Ising model on the simple cubic lattice, with J₁, J₂, J₃, J₆ and J₇

The infinite simple cubic lattice consists of the integer points (x, y, z), with metric R² = x² + y² + z². Each site has a spin σ = ±1, and H = Σ J σᵢσⱼ, counting each pair once, with couplings labelled by symmetry class.

class | R² | example | pairs per site
1 | 1 | (0,0,0) to (1,0,0) | 3
2 | 2 | (0,0,0) to (1,1,0) | 6
3 | 3 | (0,0,0) to (1,1,1) | 4
6 | 6 | (0,0,0) to (2,1,1) | 12
7 | 8 | (0,0,0) to (2,2,0) | 6

Bound the ground-state energy per site, E₀, for (J₁, J₂, J₃, J₆, J₇) = (−4, 1, −1, 1, 1), (8, 6, 4, −1, 6), (4, −2, −1, −1, 4) and (5, 1, 1, −1, 1).

With spatial averages C = ⟨σᵢσⱼ⟩, the energy per site is E = 3J₁C₁ + 6J₂C₂ + 4J₃C₃ + 12J₆C₆ + 6J₇C₇. An inequality that holds in every state of a small cluster can be averaged over all the cluster's symmetry images. That makes it a linear constraint on these moments in any configuration, periodic or not. Below, a, b, c, … are the values on a cluster's sites, in order, and brackets give the classes of their pairs. Each step adds a constraint that the last optimum violates, and minimizes E again. The steps were picked from a wider search, with the final certificate known.

For (−4, 1, −1, 1, 1), E = −12C₁ + 6C₂ − 4C₃ + 12C₆ + 6C₇. Term by term, E ≥ −40 at the moments (C₁, C₂, C₃, C₆, C₇) = (1, −1, 1, −1, −1).
On the right triangle a (0,0,0), b (1,0,0), c (0,1,0) [ab, ac in class 1; bc in 2], ⟨(b+c−a)²⟩ = 3 − 4C₁ + 2C₂ ≥ 1, as the sum is odd, so L₁ = 1 − 2C₁ + C₂ ≥ 0. It was −2 at the last optimum; now linear programming gives E ≥ −28 at (1, 1, 1, −1, −1).
On the equilateral triangle a (1,2,0), b (0,0,1), c (2,1,2) [all pairs in class 6], (a+b+c)² ≥ 1 gives L₂ = 1 + 3C₆ ≥ 0. It was −2; now E ≥ −20 at (1, 1, 1, −1/3, −1).
On (0,0,0), (2,2,0), (1,1,1) [ac, bc in 3; ab in 7], (a+b−c)² ≥ 1 gives L₃ = 1 − 2C₃ + C₇ ≥ 0. It was −2; now E ≥ −16 at (1, 1, 0, −1/3, −1).
On (2,0,0), (0,2,0), (0,0,2) [all pairs in class 7], (a+b+c)² ≥ 1 gives L₄ = 1 + 3C₇ ≥ 0. It was −2; now E ≥ −40/3 at (1, 1, 1/3, −1/3, −1/3).
On (0,0,0), (1,0,0), (2,1,1) [ab in 1; bc in 3; ac in 6], (a−b+c)² ≥ 1 gives L₅ = 1 − C₁ − C₃ + C₆ ≥ 0. It was −2/3, but (1/3, −1/3, 1/3, −1/3, −1/3) still reaches −40/3.
On a (0,0,0), b (1,1,0), c (2,2,0), d (2,0,2), e (0,2,2) [ab, bc in 2; bd, be in 6; ac, ad, ae, cd, ce, de in 7], ⟨(a+b+c+d+e)²⟩ = 5 + 4C₂ + 4C₆ + 12C₇ ≥ 1, so L₆ = 1 + C₂ + C₆ + 3C₇ ≥ 0. It was −2/3; now E ≥ −12 at (2/3, 1/3, 0, −1/3, −1/3).
The certificate is E + 12 = 4L₁ + 2L₂ + 4L₅ + 2L₆, in which no term is negative. From above, a search of periodic cells suggests σ = −1 only where z ≡ 0, 1 mod 4 (4-site cell). Per cell 2 of 12, 8 of 24, 8 of 16, 32 of 48 and 16 of 24 pairs are antiparallel, which matches the optimum, so E₀ = −12.
Relative to the ordering energy (a uniformly random configuration’s energy minus this one’s), 12, the gap went 233%, 133%, 67%, 33%, 11%, 11%, 0, and dropping one constraint reopens it to 67% (L₁), 33% (L₂), 11% (L₅) or 11% (L₆). For general couplings the multipliers are (4J₃ − 3J₁)/2 on L₁, (4J₃ + 8J₆ − J₁ − 4J₂)/2 on L₂, (4J₃ + 4J₇ − 3J₁ − 12J₂)/2 on L₄, −4J₃ on L₅ and (3J₁ + 12J₂ − 4J₃)/2 on L₆. Varying J₆ alone, the proof holds for J₆ ≥ 1/2.

For (8, 6, 4, −1, 6), E = 24C₁ + 36C₂ + 16C₃ − 12C₆ + 36C₇. With L₁ to L₆, E ≥ −100 at (−1, −1, −1, 1, −1/3).
On (1,0,0), (0,1,0), (0,0,1) [all pairs in class 2], (a+b+c)² ≥ 1 gives L₇ = 1 + 3C₂ ≥ 0. It was −2; now E ≥ −76 at (−1, −1/3, −1, 1, −1/3).
On the sites of L₁, (a+b+c)² ≥ 1 gives L₈ = 1 + 2C₁ + C₂ ≥ 0. It was −4/3; now E ≥ −60 at (−1/3, −1/3, −1, 1, −1/3).
On the sites of L₃, (a+b+c)² ≥ 1 gives L₉ = 1 + 2C₃ + C₇ ≥ 0. It was −4/3; now E ≥ −148/3 at (−1/3, −1/3, −1/3, 1, −1/3).
On (0,0,0), (2,2,0), (1,1,2) [ac, bc in 6; ab in 7], (a+b−c)² ≥ 1 gives L₁₀ = 1 − 2C₆ + C₇ ≥ 0. It was −4/3; now E ≥ −124/3 at (−1/3, −1/3, −1/3, 1/3, −1/3).
On a (0,0,0), b (1,0,0), c (0,1,0), d (0,0,1), e (1,1,1) [ab, ac, ad in 1; bc, bd, be, cd, ce, de in 2; ae in 3], ⟨(a+b+c+d+e)²⟩ = 5 + 6C₁ + 12C₂ + 2C₃ ≥ 1, so L₁₁ = 2 + 3C₁ + 6C₂ + C₃ ≥ 0. It was −4/3; now E ≥ −308/9 at (−13/27, −1/27, −1/3, 1/3, −1/3).
On the centred tetrahedron a (0,0,0), b (2,2,0), c (1,1,1), d (2,0,2), e (0,2,2) [ac, bc, cd, ce in 3; ab, ad, ae, bd, be, de in 7], ⟨(a+b+c+d+e)²⟩ = 5 + 8C₃ + 12C₇ ≥ 1, so L₁₂ = 1 + 2C₃ + 3C₇ ≥ 0. It was −2/3; now E ≥ −92/3 at (−4/9, −1/9, 0, 1/3, −1/3).
On a (−1,−1,−1), b (0,0,0), c (1,0,0), d (0,1,0), e (0,0,1) [bc, bd, be in 1; cd, ce, de in 2; ab in 3; ac, ad, ae in 6], ⟨(b+c+d+e−a)²⟩ = 5 + 6C₁ + 6C₂ − 2C₃ − 6C₆ ≥ 1, so L₁₃ = 2 + 3C₁ + 3C₂ − C₃ − 3C₆ ≥ 0. It was −2/3; now E ≥ −28 at (−4/9, −1/9, 0, 1/9, −1/3).
The certificate is E + 28 = 4L₄ + 4L₁₁ + 8L₁₂ + 4L₁₃. Take σ = −1 only where 2y + z ≡ 0, 1 mod 4 (4-site cell). Per cell 6 of 12, 16 of 24, 8 of 16, 16 of 48 and 16 of 24 pairs are antiparallel, and the moments are (0, −1/3, 0, 1/3, −1/3), so E₀ = −28.
Relative to the ordering energy, 28, the gap went 257%, 171%, 114%, 76%, 48%, 22%, 9.5%, 0, and dropping one constraint reopens it to 12% (L₁₁), 19% (L₁₂) or 9.5% (L₁₃). Dropping just L₄ costs nothing. The simpler choice of σ = −1 only where x + y + z ≡ 0 mod 2 (2-site cell, rock-salt order) has moments (−1, 1, −1, 1, 1), so the certificate's nonzero terms are L₄ = 4, L₁₁ = 4 and L₁₂ = 2, and it lies 4·4 + 4·4 + 8·2 = 48 above the lower bound.

For (4, −2, −1, −1, 4), E = 12C₁ − 12C₂ − 4C₃ − 12C₆ + 24C₇. With L₁ to L₁₃, E ≥ −112/3 at (−1, 1, 1/3, 1/3, −1/3).
On (0,0,0), (1,1,0), (2,2,0) [ab, bc in 2; ac in 7], (a−b+c)² ≥ 1 gives L₁₄ = 1 − 2C₂ + C₇ ≥ 0. It was −4/3; now E ≥ −24 at (−2/3, 1/3, 1/3, 2/9, −1/3).
On (0,0,0), (1,1,0), (0,0,1) [ac in 1; ab in 2; bc in 3], (a−b+c)² ≥ 1 gives L₁₅ = 1 + C₁ − C₂ − C₃ ≥ 0. It was −1/3, but (−2/3, 1/3, 0, 1/3, −1/3) still reaches −24.
On a (2,0,0), b (1,1,0), c (0,2,0), d (1,0,1), e (0,1,1), f (1,1,1), g (0,0,2), add these lines, whose means follow the arrows:
  bf + df + ef → 3C₁
  bd + be + de − (ab + ad + bc + ce + dg + eg) → −3C₂
  −(af + cf + fg) → −3C₃
  −(ae + bg + cd) → −3C₆
  ac + ag + cg → 3C₇
Over 2⁷ states the least sum is −3, so L₁₆ = 1 + C₁ − C₂ − C₃ − C₆ + C₇ ≥ 0. It was −2/3; now E ≥ −16 at (−3/4, 1/2, −1/2, 1/4, 0).
The certificate is E + 16 = 4L₁₂ + 12L₁₆. Take σ = −1 only where 2x + 2y + z ≡ 0, 1 mod 4 (4-site cell). Per cell 10 of 12, 8 of 24, 8 of 16, 32 of 48 and 16 of 24 pairs are antiparallel, and the moments are (−2/3, 1/3, 0, −1/3, −1/3), so E₀ = −16.
Relative to the ordering energy, 16, the gap went 133%, 50%, 50%, 0, and dropping one constraint reopens it to 17% (L₁₂) or 50% (L₁₆). The simpler choice of σ = −1 only where x + y + z ≡ 0 mod 2 (2-site cell, rock-salt order) has moments (−1, 1, −1, 1, 1), so the certificate's nonzero term is L₁₂ = 2, and it lies 4·2 = 8 above the lower bound.

For (5, 1, 1, −1, 1), E = 15C₁ + 6C₂ + 4C₃ − 12C₆ + 6C₇. With L₁ to L₁₆, E ≥ −19 at (−1, 1, −1, 1, 1).
The certificate is E + 19 = 6L₈ + 6L₁₀ + 3(1 + C₁) + 4(1 + C₃). Take σ = −1 only where x + y + z ≡ 0 mod 2 (2-site cell, rock-salt order). Per cell 6 of 6, 0 of 12, 8 of 8, 0 of 24 and 0 of 12 pairs are antiparallel, which matches the optimum, so E₀ = −19.
For general couplings the multipliers are 6J₂ on L₈, 6J₇ on L₁₀, 3J₁ − 12J₂ on (1 + C₁), 4J₃ on (1 + C₃) and −12J₆ − 12J₇ on (1 − C₆). Varying J₇ alone, the proof holds for 0 ≤ J₇ ≤ 1.

The searches whose results were kept took 2 s.